Order of two Bloch levels at X in an orthorhombic lattice with space group Pcc2

A particle in the infinite continuum has H = −∇² + V, with

V = 0.3 C₁ + 0.2 C₂ + 0.4 C₃ − 0.4 C₄
C₁ = cos x
C₂ = cos y
C₃ = sin x sin y sin z
C₄ = sin 2x sin y cos z

The coordinates are the phases bᵢ·r of the cell's reciprocal basis, so ∇² = ∂x² + 1.5∂y² + 2∂z², with energies in units of ħ²b₁²/2m. Reciprocal vectors G = (h, j, l) have integer entries, and |G|² = h² + 1.5j² + 2l².

At Bloch vector k = (1/2, 0, 0), sector A is even under (x, y, z) → (−x, −y, z) and (−x, y, z + π). Sector B is even under (x, −y, z + π), and odd under (−x, y, z + π). Bound their lowest levels, E_A and E_B, and Δ = E_B − E_A.

Bounds are rounded outwards (lower ones down, upper ones up). Percentages, and bounds on Δ for this V, come from the printed numbers.

Term by term V ≥ −(0.3×1 + 0.2×1 + 0.4×1 + 0.4×1) = −1.3, and subdividing the cell proves V ≥ v = −0.743.

Sector A has symmetrized waves of kinetic energy 0.25, 1.75, 2.25, …, of which 13 are needed.

function | kinetic energy t | mean square
f₁ = cos(x/2) | 0.25 | 1/2
f₂ = cos(x/2) cos y | 1.75 | 1/4
f₃ = cos(3x/2) | 2.25 | 1/2
f₄ = cos(3x/2) cos y | 3.75 | 1/4
f₅ = sin(x/2) sin y sin z | 3.75 | 1/8
f₆ = sin(3x/2) sin y cos z | 5.75 | 1/8
f₇ = sin(3x/2) sin y sin z | 5.75 | 1/8
f₈ = cos(x/2) cos 2y | 6.25 | 1/4
f₉ = sin(x/2) sin 2y sin z | 8.25 | 1/8
f₁₀ = sin(5x/2) sin y cos z | 9.75 | 1/8
f₁₁ = sin(3x/2) sin 2y cos z | 10.25 | 1/8
f₁₂ = sin(3x/2) sin 2y sin z | 10.25 | 1/8
f₁₃ = sin(5x/2) sin 2y cos z | 14.25 | 1/8

C₁f₁ = (1/2) f₁ + (1/2) f₃
C₂f₁ = f₂
C₃f₁ = (1/2) f₅ + (1/2) f₇
C₄f₁ = (1/2) f₆ + (1/2) f₁₀
Vf₁ = 0.15 f₁ + 0.2 f₂ + 0.15 f₃ + 0.2 f₅ − 0.2 f₆ + 0.2 f₇ − 0.2 f₁₀
C₁f₂ = (1/2) f₂ + (1/2) f₄
C₂f₂ = (1/2) f₁ + (1/2) f₈
C₃f₂ = (1/4) f₉ + (1/4) f₁₂
C₄f₂ = (1/4) f₁₁ + (1/4) f₁₃
Vf₂ = 0.1 f₁ + 0.15 f₂ + 0.15 f₄ + 0.1 f₈ + 0.1 f₉ − 0.1 f₁₁ + 0.1 f₁₂ − 0.1 f₁₃

So f₁ has energy θ = 0.25 + 0.15 = 0.4, and squared couplings (after normalization) w₂ = 0.2²/2 = 0.02, w₃ = 0.15² = 0.0225, w₅ = 0.2²/4 = 0.01, w₆ = 0.2²/4 = 0.01, w₇ = 0.2²/4 = 0.01 and w₁₀ = 0.2²/4 = 0.01. Orthogonal to f₁ and f₂, H ≥ t + v ≥ 2.25 − 0.743 = 1.507. So E = 0.3581 is a lower bound if the Schur complement of H − E on f₁ and f₂ is nonnegative. Each other function lowers that by at most the product of its couplings over t + v − E, which leaves 1/2 × [[a, b], [b, c]], with
a = 0.0419 − 0.0225/1.1489 − 0.01/2.6489 − 0.02/4.6489 − 0.01/8.6489 ≥ 0.01308
c = 0.77095 − 0.01125/2.6489 − 0.005/5.1489 − 0.0025/7.1489 − 0.005/9.1489 − 0.0025/13.1489 ≥ 0.76464
b = 0.1
As a > 0 and ac ≥ b², E_A ≥ 0.3581. From above, f₁ + u f₂ has energy (0.4 + 0.2 u + 0.95 u²)/(1 + 0.5 u²), and u = −0.13 gives E_A ≤ 0.3868.

Sector B starts at t = 0.25, 1.75, 2.25, …, of which 13 are needed.

function | t | mean square
g₁ = sin(x/2) | 0.25 | 1/2
g₂ = sin(x/2) cos y | 1.75 | 1/4
g₃ = sin(3x/2) | 2.25 | 1/2
g₄ = sin(3x/2) cos y | 3.75 | 1/4
g₅ = cos(x/2) sin y sin z | 3.75 | 1/8
g₆ = cos(3x/2) sin y sin z | 5.75 | 1/8
g₇ = cos(3x/2) sin y cos z | 5.75 | 1/8
g₈ = sin(x/2) cos 2y | 6.25 | 1/4
g₉ = cos(x/2) sin 2y sin z | 8.25 | 1/8
g₁₀ = cos(5x/2) sin y cos z | 9.75 | 1/8
g₁₁ = cos(3x/2) sin 2y sin z | 10.25 | 1/8
g₁₂ = cos(3x/2) sin 2y cos z | 10.25 | 1/8
g₁₃ = cos(5x/2) sin 2y cos z | 14.25 | 1/8

C₁g₁ = −(1/2) g₁ + (1/2) g₃
C₂g₁ = g₂
C₃g₁ = (1/2) g₅ − (1/2) g₆
C₄g₁ = (1/2) g₇ − (1/2) g₁₀
Vg₁ = −0.15 g₁ + 0.2 g₂ + 0.15 g₃ + 0.2 g₅ − 0.2 g₆ − 0.2 g₇ + 0.2 g₁₀
C₁g₂ = −(1/2) g₂ + (1/2) g₄
C₂g₂ = (1/2) g₁ + (1/2) g₈
C₃g₂ = (1/4) g₉ − (1/4) g₁₁
C₄g₂ = (1/4) g₁₂ − (1/4) g₁₃
Vg₂ = 0.1 g₁ − 0.15 g₂ + 0.15 g₄ + 0.1 g₈ + 0.1 g₉ − 0.1 g₁₁ − 0.1 g₁₂ + 0.1 g₁₃

Here θ = 0.25 − 0.15 = 0.1, and w₂ = 0.2²/2 = 0.02, w₃ = 0.15² = 0.0225, w₅ = 0.2²/4 = 0.01, w₆ = 0.2²/4 = 0.01, w₇ = 0.2²/4 = 0.01 and w₁₀ = 0.2²/4 = 0.01. Keeping g₁ and g₂, with E = 0.0627 below 2.25 − 0.743:
a = 0.0373 − 0.0225/1.4443 − 0.01/2.9443 − 0.02/4.9443 − 0.01/8.9443 ≥ 0.01316
c = 0.76865 − 0.01125/2.9443 − 0.005/5.4443 − 0.0025/7.4443 − 0.005/9.4443 − 0.0025/13.4443 ≥ 0.76285
b = 0.1
As a > 0 and ac ≥ b², E_B ≥ 0.0627. From above, g₁ + u g₂ has energy (0.1 + 0.2 u + 0.8 u²)/(1 + 0.5 u²), and u = −0.13 gives E_B ≤ 0.0868.

So far −0.3241 ≤ Δ ≤ −0.2713, which already puts B lower. Now let P project on a sector's n functions of least kinetic energy, listed above or not. Ritz's upper bound ignores the rest. Schur's lower bound keeps the couplings to them, but lowers V to −0.743 among them. Aronszajn's lowers W = V + 0.743 ≥ 0 to WP(PWP)⁻¹PW, and also bounds the second level, which Temple's inequality needs.

sector | n | Ritz (upper) | Schur | Aronszajn | Temple | (upper − best lower)/splitting | time
A | 1 | 0.400 | 0.341 | 0.344 | 0.273 | 19% | 4 ms
A | 3 | 0.3749 | 0.3648 | 0.3649 | 0.3469 | 3.4% | 5 ms
A | 8 | 0.3677 | 0.3664 | 0.3664 | 0.3610 | 0.44% | 5 ms
A | 20 | 0.366578 | 0.366547 | 0.366547 | 0.366346 | 0.010% | 6 ms
A | 45 | 0.3665503 | 0.3665491 | 0.3665491 | 0.3665366 | 0.00040% | 11 ms
B | 1 | 0.100 | 0.054 | 0.058 | 0.013 | 14% | 4 ms
B | 3 | 0.0766 | 0.0682 | 0.0683 | 0.0506 | 2.8% | 4 ms
B | 8 | 0.0706 | 0.0692 | 0.0692 | 0.0633 | 0.47% | 4 ms
B | 20 | 0.069399 | 0.069370 | 0.069371 | 0.069188 | 0.0094% | 6 ms
B | 45 | 0.06937326 | 0.06937235 | 0.06937235 | 0.06936128 | 0.00031% | 11 ms

Hence −0.29717795 ≤ Δ ≤ −0.29717584, and B is lower. Among all the levels at this k (uncertified), E_A is band 2 and E_B is band 1.

First-order perturbation theory gives Δ = −0.3. Second order gives 0.4 − 0.02/1.5 − 0.0225/2 − 0.01/3.5 − 0.02/5.5 − 0.01/9.5 ≈ 0.36787 for A, which is provably too high, by about 0.44% of |Δ|. For B it gives 0.1 − 0.02/1.5 − 0.0225/2 − 0.01/3.5 − 0.02/5.5 − 0.01/9.5 ≈ 0.06787, which is provably too low, by about 0.51% of |Δ|.

By Hellmann–Feynman, ⟨C⟩ is a level's slope in that term's amplitude. The means in the converged states are uncertified, and the last column is proved.

term | mean in f₁ | in state A | in g₁ | in state B | Δ without the term
C₁ | 1/2 | 0.41 | −1/2 | −0.57 | [−0.000001, 0.000001]
C₂ | 0 | −0.13 | 0 | −0.13 | [−0.298, −0.297]
C₃ | 0 | −0.03 | 0 | −0.02 | [−0.299, −0.298]
C₄ | 0 | 0.01 | 0 | 0.01 | [−0.298, −0.297]